Temple's inequality by Wick ordering in two dimensions

(a) A particle in two dimensions has H = −∇² + V with V = x⁴/5 − x²y/5 + 4x² + y² (ħ²/2m = 1). E₀ is its lowest energy. Enclose E₀ from the mean and variance of H in a Gaussian.
(b) As in (a), with V = x⁴/5 − x²y/5 + 4x² + 4y².

Bounds are rounded outwards (lower ones down, upper ones up), and energy variances are rounded up. Gaps and percentages come from the rounded numbers as printed.

(a) The ground state is unchanged by every reversal of coordinates that keeps V; let E₁ be the next such level. With V₀ = 4x² + 81y²/100,
  V − V₀ = (1/5)(x² − y/2)² + 7y²/50
V₀'s first such excited state is the one that grows as y times its Gaussian, at 2 + 9/10 + 9/5 = 47/10, so E₁ ≥ 47/10 = ρ. If E₁ ≥ ρ, then (H − E₀)(H − ρ) ≥ 0, so a state of mean energy η < ρ and variance σ² gives Temple's bounds η − σ²/(ρ − η) ≤ E₀ ≤ η.

If a Gaussian φ² gives x the variance α, the Wick powers :x²: = x² − α, :x³: = x³ − 3αx and :x⁴: = x⁴ − 6αx² + 3α² are orthogonal, with ⟨(:xⁿ:)²⟩ = n!αⁿ. Mixed powers are their products. In them, the constant term of Hφ/φ is η and the rest gives σ².

Take φ = e^(−x² − y²/2), with variances (1/4, 1/2). Then
  Hφ/φ = x⁴/5 − x²y/5 + 3
    = (1/5):x⁴: − (1/5):x²y: + (3/10):x²: − (1/20):y: + 243/80
  σ² = (1/5)²(3/32) + (1/5)²(1/16) + (3/10)²(1/8) + (1/20)²(1/2) ≤ 0.0188
with 60% of that from :x²:. So η = 243/80 and E₀ ≥ 243/80 − 0.0188/(47/10 − 243/80) > 3.0261.

Take φ = e^(−33x²/32 − y²/2), with variances (8/33, 1/2). Then
  Hφ/φ = x⁴/5 − x²y/5 − 65x²/256 + 49/16
    = (1/5):x⁴: − (1/5):x²y: + (521/14080):x²: − (8/165):y: + 58781/19360
  σ² = (1/5)²(32768/395307) + (1/5)²(64/1089) + (521/14080)²(128/1089) + (8/165)²(1/2) ≤ 0.00701
with 47% of that from :x⁴:. So η = 58781/19360 and E₀ ≥ 58781/19360 − 0.00701/(47/10 − 58781/19360) > 3.0319.

So 3.0319 ≤ E₀ ≤ 3.0363, a gap of 0.14% of the zero-point energy. Numerically (uncertified) E₀ ≈ 3.03520. On the same scale the lower bounds 3.0261 and 3.0319 miss it by 0.30% and 0.11%, and the upper bounds 3.0375 and 3.0363 by 0.076% and 0.036%.

(b) With V₀ = 4x² + 121y²/36,
  V − V₀ = (1/5)(x² − y/2)² + 53y²/90
V₀'s first such excited state is the one that grows as y times its Gaussian, at 2 + 11/6 + 11/3 = 15/2, so E₁ ≥ 15/2 = ρ.

Take φ = e^(−x² − y²), with variances (1/4, 1/4). Then
  Hφ/φ = x⁴/5 − x²y/5 + 4
    = (1/5):x⁴: − (1/5):x²y: + (3/10):x²: − (1/20):y: + 323/80
  σ² = (1/5)²(3/32) + (1/5)²(1/32) + (3/10)²(1/8) + (1/20)²(1/4) ≤ 0.0169
with 67% of that from :x²:. So η = 323/80 and E₀ ≥ 323/80 − 0.0169/(15/2 − 323/80) > 4.03261.

Take φ = e^(−33x²/32 − y²), with variances (8/33, 1/4). Then
  Hφ/φ = x⁴/5 − x²y/5 − 65x²/256 + 65/16
    = (1/5):x⁴: − (1/5):x²y: + (521/14080):x²: − (8/165):y: + 78141/19360
  σ² = (1/5)²(32768/395307) + (1/5)²(32/1089) + (521/14080)²(128/1089) + (8/165)²(1/4) ≤ 0.00524
with 63% of that from :x⁴:. So η = 78141/19360 and E₀ ≥ 78141/19360 − 0.00524/(15/2 − 78141/19360) > 4.03469.

So 4.03469 ≤ E₀ ≤ 4.03621, a gap of 0.038% of the zero-point energy. Numerically (uncertified) E₀ ≈ 4.035764. On the same scale the lower bounds 4.03261 and 4.03469 miss it by 0.078% and 0.027%, and the upper bounds 4.03750 and 4.03621 by 0.043% and 0.011%.